The one-dimensional soft-Coulomb model of H₄⁺

Three electrons on a continuous line repel by w(r) = 1/√(r² + 1), in atomic units. Fixed nuclei of charges 1, 1, 1 and 1 at x = −4.25, −2.25, 0.25 and 4.25 attract each with v(x) = −1/√((x + 4.25)² + 1) − 1/√((x + 2.25)² + 1) − 1/√((x − 0.25)² + 1) − 1/√((x − 4.25)² + 1). E is the lowest doublet, and E′ the second doublet. Nuclear repulsion is not included.

Bounds, including those on v and orbital energies, are rounded outwards (lower ones down, upper ones up). Gaps come from the printed numbers.

Cutting the line at ±13 with Neumann conditions can only lower E, and v ≥ −0.340 outside. With one, two or three electrons out there, their repulsion dropped and the rest bounded as below, the energy is at least −2.998 − 0.340 = −3.338, −1.758 − 2 × 0.340 = −2.438 or −3 × 0.340 = −1.020. So a lower bound for |x| < 13 holds on the whole line, up to −3.338.

At the nuclei, v(−4.25) = −1 − 1/√5 − 1/√21.25 − 1/√73.25 = −1.781, v(−2.25) = −1/√5 − 1 − 1/√7.25 − 1/√43.25 = −1.971, v(0.25) = −1/√21.25 − 1/√7.25 − 1 − 1/√17 = −1.831 and v(4.25) = −1/√73.25 − 1/√43.25 − 1/√17 − 1 = −1.511. Inside the cuts, orbitals 1 to 4 have energies of at least −1.758, −1.495, −1.253, −1.122. Dropping w gives E ≥ −2 × 1.758 − 1.495 = −5.011.

A preliminary trial state gives E ≤ −3.84. Bazley's inequality w ≥ P[P(w + c)⁻¹P]⁻¹P − c holds for any projection P and shift c > 0. If P keeps the orbital products with energy under the cutoff −3.84 + 3c, all others stay at or above −3.84, and a finite matrix gives the bound. Projected singly, the pairs in the orbitals (1,1,2), even or odd under exchange, would trade means for harmonic means:
pair | number | ⟨w⟩ | 1/⟨1/(w + 0.02)⟩ − 0.02
(1,1) even | 1 | 0.625 | 0.519
(1,2) odd | 1.5 | 0.481 − 0.132 ≈ 0.349 | 0.303
(1,2) even | 0.5 | 0.481 + 0.132 ≈ 0.613 | 0.497
First order is about −5.011 + 0.625 + 1.5 × 0.349 + 0.5 × 0.613 ≈ −3.556. The cutoff −3.78 keeps 29 doublets and gives −3.858. The best trial state's main configurations in the first eight orbitals have these uncertified weights.
orbitals | energy | in that matrix's lowest state | in the best trial state
(1,1,3) | −2 × 1.758 − 1.253 = −4.769 | 0.5008 | 0.4857
(1,1,4) | −2 × 1.758 − 1.122 = −4.638 | 0.1822 | 0.1846
(1,1,2) | −2 × 1.758 − 1.495 = −5.011 | 0.1940 | 0.1801
(2,2,3) | −2 × 1.495 − 1.253 = −4.243 | 0.0336 | 0.0420
(1,3,4) | −1.758 − 1.253 − 1.122 = −4.133 | 0.0304 | 0.0345
(1,2,3) | −1.758 − 1.495 − 1.253 = −4.506 | 0.0218 | 0.0219
(2,2,4) | −2 × 1.495 − 1.122 = −4.112 | 0.0109 | 0.0131
all others | – | 0.0263 | 0.0381

Rayleigh–Ritz with walls at ±13 gives upper bounds, and gaps are relative to w's effect, 1.16.
c | cutoff | Neumann states | lower | upper | gap | time
0.02 | −3.78 | 29 | −3.858 | −3.842 | 1.4% | 0.11 s
0.2 | −3.24 | 83 | −3.8528 | −3.8493 | 0.30% | 0.14 s
0.5 | −2.34 | 281 | −3.85113 | −3.85015 | 0.084% | 0.23 s
1 | −0.84 | 1026 | −3.85062 | −3.85038 | 0.021% | 1.3 s
So −3.85062 ≤ E ≤ −3.85038. Removing electrons in turn (the least spin is lowest, by Lieb–Mattis) leaves H₄²⁺ in [−2.99776, −2.99774], costing 0.85262 to 0.85288, then H₄³⁺ in [−1.75712, −1.75711], costing 1.24062 to 1.24065.

The same method encloses the other state.
state | bound without w (inside the cuts) | main orbitals and weight | lower | upper | minus E
second doublet | −4.769 | (1,2,3), 48% | −3.75453 | −3.75434 | [0.09585, 0.09628]

Moving the four nuclei gives:
spacings | nuclear repulsion | that plus E | E′ − E
1, 1.5, 3 | 2.3452 | [−2.29837, −2.29764] | [0.25878, 0.26141]
1.5, 2, 3.5 | 1.8717 | [−2.33359, −2.33263] | [0.16945, 0.17132]
2, 2.5, 4 | 1.546969 | [−2.30366, −2.30341] | [0.09585, 0.09628]
2.5, 3, 4.5 | 1.3151 | [−2.25498, −2.25449] | [0.04926, 0.05022]
3.5, 4, 5.5 | 1.0097 | [−2.16030, −2.16019] | [0.01156, 0.01180]
So along this path the total has a local minimum between (1, 1.5, 3) and (2, 2.5, 4).